The lowest energy per electron in the pair-hopping model on a chain with triangles, pentagons and four sites per cell

Spin-½ electrons move on an infinite one-dimensional lattice with sites A, B, C and D in each cell. Each cell's bonds, with the far end's cell offset in brackets, are of four types:
  α: A–B, A–C(1)
  β: B–C
  γ: B–D, C–D
  δ: D–D(1)
Coordination numbers are 2 for A, 3 for B and C, and 4 for D.

  H = Σ_bonds [−t T_ij − W P_ij],

with T_ij = Σ_σ (c†_iσ c_jσ + h.c.), n_i = n_i↑ + n_i↓ and P_ij = c†_i↑ c†_i↓ c_j↓ c_j↑ + h.c. Here t = 1 and W = 2. What is the least x = x_c for which H + xN ≥ 0 at every electron number N? Then −x_c is the infimum of the energy per electron.

Bounds are rounded outwards (lower ones down, upper ones up), and Lanczos's values of Δ up. Percentages come from the printed bounds.

A lower bound on x_c. A pair of energy Δ shows that x_c ≥ −Δ/2. At wave number k the one-electron levels solve ε⁴ + (2 cos k)ε³ − 5ε² + (2 − 4 cos k)ε + 4 − 2 cos k + 2 cos 2k = 0. Apply c†_A↑ c†_A↓ + 2 c†_B↑ c†_B↓ + 2 c†_C↑ c†_C↓ + 3 c†_D↑ c†_D↓, summed over the cells R with phase exp(ikR) at k = 0, to the empty lattice. Lanczos's recursion from this state has the diagonal elements −58/9, −5261/4950, ≈−1.2328, ≈−0.059608, ≈−1.0397 and squared couplings 1100/81, ≈8.1209, ≈9.4983, ≈8.6679. Numbers marked ≈ are rounded from exact fractions, which the later steps use. Two vectors give Δ ≤ −8.3166, and further ones −8.5672, −8.6148 and −8.6236.
A larger basis has every configuration, up to translation, that H reaches in a few steps from a pair within one site. With 152 of them, the lowest Δ is about −8.625 at k = 0, −8.368 at π/6, −7.758 at π/3, −7.091 at π/2, −6.519 at 2π/3, −6.074 at 5π/6 and −5.872 at π. At k = 0 the proved bounds are:
steps | configurations | x_c is at least
1 | 16 | 4.1710
2 | 36 | 4.2897
3 | 58 | 4.3095
4 | 88 | 4.3124
6 | 152 | 4.3127
Going on to 344 configurations adds nothing at this precision.
One electron at k = 0 has energy at most −3.2360, so x_c ≥ 3.236, which is no better.

An upper bound. Spread the terms of one cell of H + xN over equivalent places in a cluster operator h, or in several (I, II, …). The whole is then a positive sum of symmetric copies of these, so if the empty state is lowest in each, it is an exact ground state. The table has the least x for which this was proved, with each type of term's total shared equally and with the shares optimized. In equal sharing, each of several clusters counts once for every symmetric copy that it has per cell. The equivalent sites are B ~ C. Sites are named by position, so B1 is site B of cell 1.
row | sites | bonds | equal weights | optimized | excess over 4.3127 | seconds
(a) | B0 C0; B0 D0; A0 B0; D0 D1 | 1β; 1γ; 1α; 1δ | 6.473 | 5.203 | 21% | <0.1
(b) | B0 C0 D0; A0 B0 D0; B0 D0 D1 | 1β 2γ; 1α 1γ; 1γ 1δ | 6.209 | 4.868 | 13% | 0.1
(c) | B0 C0 D0; A0 B0 C1; B0 D0 D1 | 1β 2γ; 2α; 1γ 1δ | 6.938 | 4.870 | 13% | 0.2
(d) | A0 B0 C0 D0; B0 C0 D0 D1 | 1α 1β 2γ; 1β 2γ 1δ | 5.516 | 4.708 | 9.2% | 0.1
(e) | A0 B0 C0 D0 D1 | 1α 1β 2γ 1δ | 4.979 | 4.662 | 8.1% | 0.1
(f) | A0 B0 C0 D0 C1 D1 | 2α 1β 3γ 1δ | 4.763 | 4.594 | 6.5% | 0.2
(g) | A0 D0 B1 C1 D1 D2 | 1α 1β 2γ 2δ | 5.519 | 4.524 | 4.9% | 0.2
(h) | A0 B0 C0 D0 B1 C1 D1 | 2α 2β 4γ 1δ | 4.614 | 4.560 | 5.7% | 0.5
(i) | A0 D0 A1 B1 C1 D1 D2 | 2α 1β 2γ 2δ | 5.450 | 4.500 | 4.3% | 0.4

Row (a), with sites numbered from 1 as listed, has bonds β 12 in I, γ 12 in II, α 12 in III and δ 12 in IV. At x = 5.21, take
  h on I = −T_12 − 2 P_12 + 3.241(n_1 + n_2)/2.
  h on II = −2 T_12 − 4 P_12 + 5.208 n_1 + 1.97 n_2.
  h on III = −2 T_12 − 4 P_12 + 5.21 n_1 + 1.971 n_2.
  h on IV = −T_12 − 2 P_12 + 3.24(n_1 + n_2)/2.
With 1, 2, … electrons the lowest levels are all positive: about 0.62, 0.005, 3.86, 6.48 on I; 1.02, 0.008, 8.19, 14.36 on II; 1.02, 0.01, 8.20, 14.36 on III; 0.62, 0.004, 3.86, 6.48 on IV. So x_c ≤ 5.21. The table's 5.203 has a separate certificate, not shown, with less rounded coefficients.

Row (b) has bonds β 12, γ 13 23 in I, α 12, γ 23 in II and γ 12, δ 23 in III. At x = 4.87, take
  h on I = −T_12 − 0.506(T_13 + T_23)/2 − 2 P_12 − 0.87(P_13 + P_23)/2 + 4.212(n_1 + n_2)/2 + 0.386 n_3.
  h on II = −2 T_12 − 0.297 T_23 − 4 P_12 + 0.133 P_23 + 4.87 n_1 + 2.199 n_2 + 0.065 n_3.
  h on III = −1.197 T_12 − T_23 − 3.263 P_12 − 2 P_23 + 3.329 n_1 + 2.957 n_2 + 1.462 n_3.
The levels are all positive: about 0.24, 0.001, 1.18, 1.70, 6.09, 9.20 on I; 0.0009, 0.003, 0.13, 0.24, 8.33, 14.27 on II; 0.82, 0.002, 2.70, 4.24, 10.99, 15.50 on III. So x_c ≤ 4.87. The table's 4.868 has a separate certificate.

Row (f) has bonds α 12 15, β 23, γ 24 34 56, δ 46. At x = 4.6, take
  h = −1.418 T_12 − 0.582 T_15 − T_23 − 1.427 T_24 − 0.411 T_34 − 0.162 T_56 − T_46 − 2.981 P_12 − 1.019 P_15 − 2 P_23 − 3.887 P_24 − 0.414 P_34 + 0.301 P_56 − 2 P_46 + 4.6 n_1 + 7.02 n_2 + 1.968 n_3 + 0.212 n_5 + 3.143 n_4 + 1.457 n_6.
The levels are all positive: about 0.10, 0.007, 0.15, 0.16, 2.01, 3.03, 6.93, 9.15, 14.28, 18.00, 28.66, 36.80. So x_c ≤ 4.6. The table's 4.594 has a separate certificate.

Row (g) has bonds α 14, β 34, γ 35 45, δ 25 56. At x = 4.53, take
  h = −2 T_14 − T_34 − 0.344 T_35 − 1.656 T_45 − (T_25 + T_56)/2 − 4 P_14 − 2 P_34 − 0.012 P_35 − 3.988 P_45 − 2(P_25 + P_56)/2 + 4.53 n_1 + 1.565 n_3 + 7.495 n_4 + 1.268(n_2 + n_6)/2 + 3.262 n_5.
The levels are all positive: about 0.39, 0.006, 0.78, 1.18, 2.37, 2.90, 5.76, 7.44, 12.21, 15.43, 27.25, 36.24. So x_c ≤ 4.53. The table's 4.524 has a separate certificate.

Row (i) is best, and equal weights reach only 4.614. Result: 4.3127 ≤ x_c ≤ 4.5. So no larger complex can lie more than 0.1873 per electron below the best of the trial states. The upper bound comes from row (i), by a separate certificate that is not shown.